Testing eleven moments of four fermion modes

The c are fermion operators, and n = c†c. Does any state have these means?
  (a) ⟨n₁⟩ = 0.15, ⟨n₂⟩ = 0.9, ⟨n₃⟩ = 0.1, ⟨n₁n₃⟩ = 0.05, ⟨n₂n₃⟩ = 0.05, ⟨n₂n₄⟩ = 0.8, ⟨c†₁c₃⟩ = −0.05, ⟨n₁c†₂c₃⟩ = 0.05, ⟨n₁c†₂c₄⟩ = 0.05, ⟨n₃c†₁c₂⟩ = 0.05, ⟨c†₁c†₂c₄c₃⟩ = 0
  (b) ⟨n₁⟩ = 0.55, ⟨n₂⟩ = 0.25, ⟨n₃⟩ = 0.3, ⟨n₁n₃⟩ = 0.1, ⟨n₂n₃⟩ = 0.05, ⟨n₂n₄⟩ = 0.05, ⟨c†₁c₃⟩ = 0.05, ⟨n₁c†₂c₃⟩ = −0.2, ⟨n₁c†₂c₄⟩ = 0.2, ⟨n₃c†₁c₂⟩ = 0.2, ⟨c†₁c†₂c₄c₃⟩ = −0.15
  (c) ⟨n₁⟩ = 0.5, ⟨n₂⟩ = 0.3, ⟨n₃⟩ = 0.7, ⟨n₁n₃⟩ = 0.2, ⟨n₂n₃⟩ = 0.15, ⟨n₂n₄⟩ = 0.1, ⟨c†₁c₃⟩ = 0.4, ⟨n₁c†₂c₃⟩ = 0.3, ⟨n₁c†₂c₄⟩ = −0.25, ⟨n₃c†₁c₂⟩ = −0.2, ⟨c†₁c†₂c₄c₃⟩ = 0.05
  (d) ⟨n₁⟩ = 0.24, ⟨n₂⟩ = 0.44, ⟨n₃⟩ = 0.44, ⟨n₁n₃⟩ = 0.04, ⟨n₂n₃⟩ = 0.04, ⟨n₂n₄⟩ = 0.36, ⟨c†₁c₃⟩ = −0.3, ⟨n₁c†₂c₃⟩ = −0.04, ⟨n₁c†₂c₄⟩ = −0.12, ⟨n₃c†₁c₂⟩ = 0.04, ⟨c†₁c†₂c₄c₃⟩ = −0.12

(a) For A = x₁·n₁ + x₂·c†₁c₃ + x₃·c†₂c₃ + x₄·c†₄c₂ with real x, every state has ⟨A†A⟩ = xᵀMx ≥ 0 (the G condition). Here Mᵢⱼ is the real part of ⟨Oᵢ†Oⱼ⟩, for the operators O in A. The given means are real, so the adjoint of each operator has the same mean:
  M₁₁ = ⟨n₁⟩; M₁₂ = ⟨c†₁c₃⟩; M₁₃ = ⟨n₁c†₂c₃⟩; M₁₄ = ⟨n₁c†₂c₄⟩
  M₂₂ = ⟨n₃⟩ − ⟨n₁n₃⟩; M₂₃ = −⟨n₃c†₁c₂⟩; M₂₄ = ⟨c†₁c†₂c₄c₃⟩
  M₃₃ = ⟨n₃⟩ − ⟨n₂n₃⟩; M₃₄ = 0
  M₄₄ = ⟨n₂⟩ − ⟨n₂n₄⟩
With the given numbers, M = [[0.15, −0.05, 0.05, 0.05], [−0.05, 0.05, −0.05, 0], [0.05, −0.05, 0.05, 0], [0.05, 0, 0, 0.1]]. No principal 2 × 2 minor is negative. Completing squares,
  20xᵀMx = (1/2)(x₁ + 2x₄)² + (−x₁ + x₂ − x₃)² + (3/2)x₁².

No square has a negative coefficient, which proves nothing by itself. But the means are those of |1100⟩ + |1010⟩ + |1001⟩ + |0110⟩ + 4|0101⟩ (created in the order of the modes), of squared norm 20.

(b) With the given numbers, M = [[0.55, 0.05, −0.2, 0.2], [0.05, 0.2, −0.2, −0.15], [−0.2, −0.2, 0.25, 0], [0.2, −0.15, 0, 0.2]]. Completing squares,
  20xᵀMx = (1/4)(4x₁ − 3x₂ + 4x₄)² + (1/5)(−4x₁ − 4x₂ + 5x₃)² + (1/95)(19x₁ + 4x₂)² − (123/76)x₂².

The squared forms are independent, so a negative coefficient makes xᵀMx negative for some x, and no state has these means. For example, A = c†₁c₃ + c†₂c₃ + c†₄c₂ demands ⟨n₂⟩ + 2⟨n₃⟩ − ⟨n₁n₃⟩ − ⟨n₂n₃⟩ − ⟨n₂n₄⟩ − 2⟨n₃c†₁c₂⟩ + 2⟨c†₁c†₂c₄c₃⟩ ≥ 0, but 0.25 + 2·0.3 − 0.1 − 0.05 − 0.05 − 2·0.2 + 2·(−0.15) = −0.05.

(c) With the given numbers, M = [[0.5, 0.4, 0.3, −0.25], [0.4, 0.5, 0.2, 0.05], [0.3, 0.2, 0.55, 0], [−0.25, 0.05, 0, 0.2]]. Completing squares,
  20xᵀMx = (1/4)(−5x₁ + x₂ + 4x₄)² + (1/11)(6x₁ + 4x₂ + 11x₃)² + (1/924)(21x₁ + 311x₂)² − (2024/21)x₂².

No state has these means: A = n₁ − c†₁c₃ + c†₄c₂ demands ⟨n₁⟩ + ⟨n₂⟩ + ⟨n₃⟩ − 2⟨c†₁c₃⟩ − ⟨n₁n₃⟩ − ⟨n₂n₄⟩ + 2⟨n₁c†₂c₄⟩ − 2⟨c†₁c†₂c₄c₃⟩ ≥ 0, but 0.5 + 0.3 + 0.7 − 2·0.4 − 0.2 − 0.1 + 2·(−0.25) − 2·0.05 = −0.2.

(d) With the given numbers, M = [[0.24, −0.3, −0.04, −0.12], [−0.3, 0.4, −0.04, −0.12], [−0.04, −0.04, 0.4, 0], [−0.12, −0.12, 0, 0.08]]. Completing squares,
  50xᵀMx = (−3x₁ − 3x₂ + 2x₄)² + (1/3)(3x₁ − 24x₂ − 2x₃)² + (1/42)(−27x₂ + 28x₃)² − (2777/14)x₂².

No state has these means: A = n₁ + c†₁c₃ + c†₄c₂ demands ⟨n₁⟩ + ⟨n₂⟩ + ⟨n₃⟩ + 2⟨c†₁c₃⟩ − ⟨n₁n₃⟩ − ⟨n₂n₄⟩ + 2⟨n₁c†₂c₄⟩ + 2⟨c†₁c†₂c₄c₃⟩ ≥ 0, but 0.24 + 0.44 + 0.44 + 2·(−0.3) − 0.04 − 0.36 + 2·(−0.12) + 2·(−0.12) = −0.36.